One particle of charge −1 and one of charge 2 in a parabolic dot, at coupling 0.05

In the 3D continuum and in oscillator units, H = Σ (pᵢ² + rᵢ²)/2 + 0.05Σ qᵢqⱼ/rᵢⱼ, with each pair counted once, q = −1 for one particle and q = 2 for one, and no exchange symmetry imposed. Bound the lowest energy E.

Final and intermediate bounds are rounded outwards (lower ones down, upper ones up). Gaps come from the printed numbers.

1. Hall and Post's identity. Σ pᵢ² = ((Σ pᵢ)² + Σ (pᵢ − pⱼ)²)/2, and the same holds for positions. A pair has r = rᵢⱼ, −i∇ = (pᵢ − pⱼ)/2 and g = qᵢqⱼ times the coupling. H is the centre of mass, at 3/2, plus h = −∇² + r²/4 + g/r, with g = −0.1 for one +− pair. Replacing each h by its lowest level bounds E from below. That is an s level, so only s levels count here. At g = 0 the first two are 3/2 and 7/2. In the first, ⟨1/r⟩ = √(2/π), which is between 0.79788 and 0.79789, ⟨r⟩ is twice that, and 1/r has the variance 1 − 2/π < 0.3634.

2. Shared kinetic energy. An attraction can take a share t of the kinetic energy, which makes a hydrogen atom at −g²/(4t) and leaves an oscillator scaled by √(1 − t).
g = −0.1: h ≥ 1.5·√0.94 − 0.1²/(4·0.06) ≥ 1.4126372
So E ≥ 3/2 + 1.4126372 ≥ 2.912637.

3. Temple's inequality. In the ground state at g = 0, h has the mean 3/2 + g√(2/π) and the variance g²(1 − 2/π). If the mean is below the second s level, the lowest is at least mean − variance/(second − mean). A repulsion only raises levels, and for an attraction, Weyl's inequality bounds the second s level by the oscillator's second plus the atom's first.
g = −0.1: the second s level is at least 3.5·√0.96 − 0.1²/(4·0.04) ≥ 3.366, and the mean is between 1.4202115 and 1.4202116, so h ≥ 1.4202115 − 0.3634·0.1²/(3.366 − 1.4202116) ≥ 1.4183438.
So E ≥ 3/2 + 1.4183438 ≥ 2.918343.

4. A squeezed Gaussian. Any state's mean energy bounds E from above. Take the ground state without charges, and multiply the variance of each relative (Jacobi) mode by some u, which makes its energy 0.75(u + 1/u). A pair whose variance is multiplied by s has ⟨1/r⟩ = √(2/π)/√s. Take u = 0.973 for the motion of one sign against the other.
The relative oscillators give 0.75·(0.973 + 1/0.973) ≤ 1.5005620, and the charges 0.05·√(2/π)·(−2/√0.973) ≤ −0.0808879. So E ≤ 3/2 + 1.5005620 − 0.0808879 ≤ 2.919675.

Result: 2.918343 ≤ E ≤ 2.919675. Relative to the attraction in the free ground state, 0.1·√(2/π) ≈ 0.0798, the gaps are 8.8% (shared kinetic energy) and 1.7% (Temple). So the charges lower the energy from 3.

Second case. H = Σ (pᵢ² + rᵢ²)/2 + 0.1Σ qᵢqⱼ/rᵢⱼ, with each pair counted once, q = −1 for one particle and q = 2 for one, and no exchange symmetry imposed.

1. Hall and Post's identity. H is the centre of mass, at 3/2, plus h = −∇² + r²/4 + g/r, with g = −0.2 for one +− pair.

2. Shared kinetic energy.
g = −0.2: h ≥ 1.5·√0.89 − 0.2²/(4·0.11) ≥ 1.324188
So E ≥ 3/2 + 1.324188 ≥ 2.82418.

3. Temple's inequality.
g = −0.2: the second s level is at least 3.5·√0.93 − 0.2²/(4·0.07) ≥ 3.232, and the mean is between 1.340423 and 1.340424, so h ≥ 1.340423 − 0.3634·0.2²/(3.232 − 1.340424) ≥ 1.332738.
So E ≥ 3/2 + 1.332738 ≥ 2.83273.

4. A squeezed Gaussian. Take u = 0.95 for the motion of one sign against the other.
The relative oscillators give 0.75·(0.95 + 1/0.95) ≤ 1.501974, and the charges 0.1·√(2/π)·(−2/√0.95) ≤ −0.163722. So E ≤ 3/2 + 1.501974 − 0.163722 ≤ 2.83826.

Result: 2.83273 ≤ E ≤ 2.83826. Relative to the attraction in the free ground state, 0.2·√(2/π) ≈ 0.160, the gaps are 8.8% (shared kinetic energy) and 3.5% (Temple). So the charges lower the energy from 3.

Third case. H = Σ (pᵢ² + rᵢ²)/2 + 0.2Σ qᵢqⱼ/rᵢⱼ, with each pair counted once, q = −1 for one particle and q = 2 for one, and no exchange symmetry imposed.

1. Hall and Post's identity. H is the centre of mass, at 3/2, plus h = −∇² + r²/4 + g/r, with g = −0.4 for one +− pair.

2. Shared kinetic energy.
g = −0.4: h ≥ 1.5·√0.78 − 0.4²/(4·0.22) ≥ 1.142945
So E ≥ 3/2 + 1.142945 ≥ 2.64294.

3. Temple's inequality.
g = −0.4: the second s level is at least 3.5·√0.85 − 0.4²/(4·0.15) ≥ 2.960, and the mean is between 1.180846 and 1.180847, so h ≥ 1.180846 − 0.3634·0.4²/(2.960 − 1.180847) ≥ 1.148165.
So E ≥ 3/2 + 1.148165 ≥ 2.64816.

4. A squeezed Gaussian. Take u = 0.89 for the motion of one sign against the other.
The relative oscillators give 0.75·(0.89 + 1/0.89) ≤ 1.510197, and the charges 0.2·√(2/π)·(−2/√0.89) ≤ −0.338302. So E ≤ 3/2 + 1.510197 − 0.338302 ≤ 2.67190.

Result: 2.64816 ≤ E ≤ 2.67190. Relative to the attraction in the free ground state, 0.4·√(2/π) ≈ 0.319, the gaps are 9.1% (shared kinetic energy) and 7.4% (Temple). So the charges lower the energy from 3.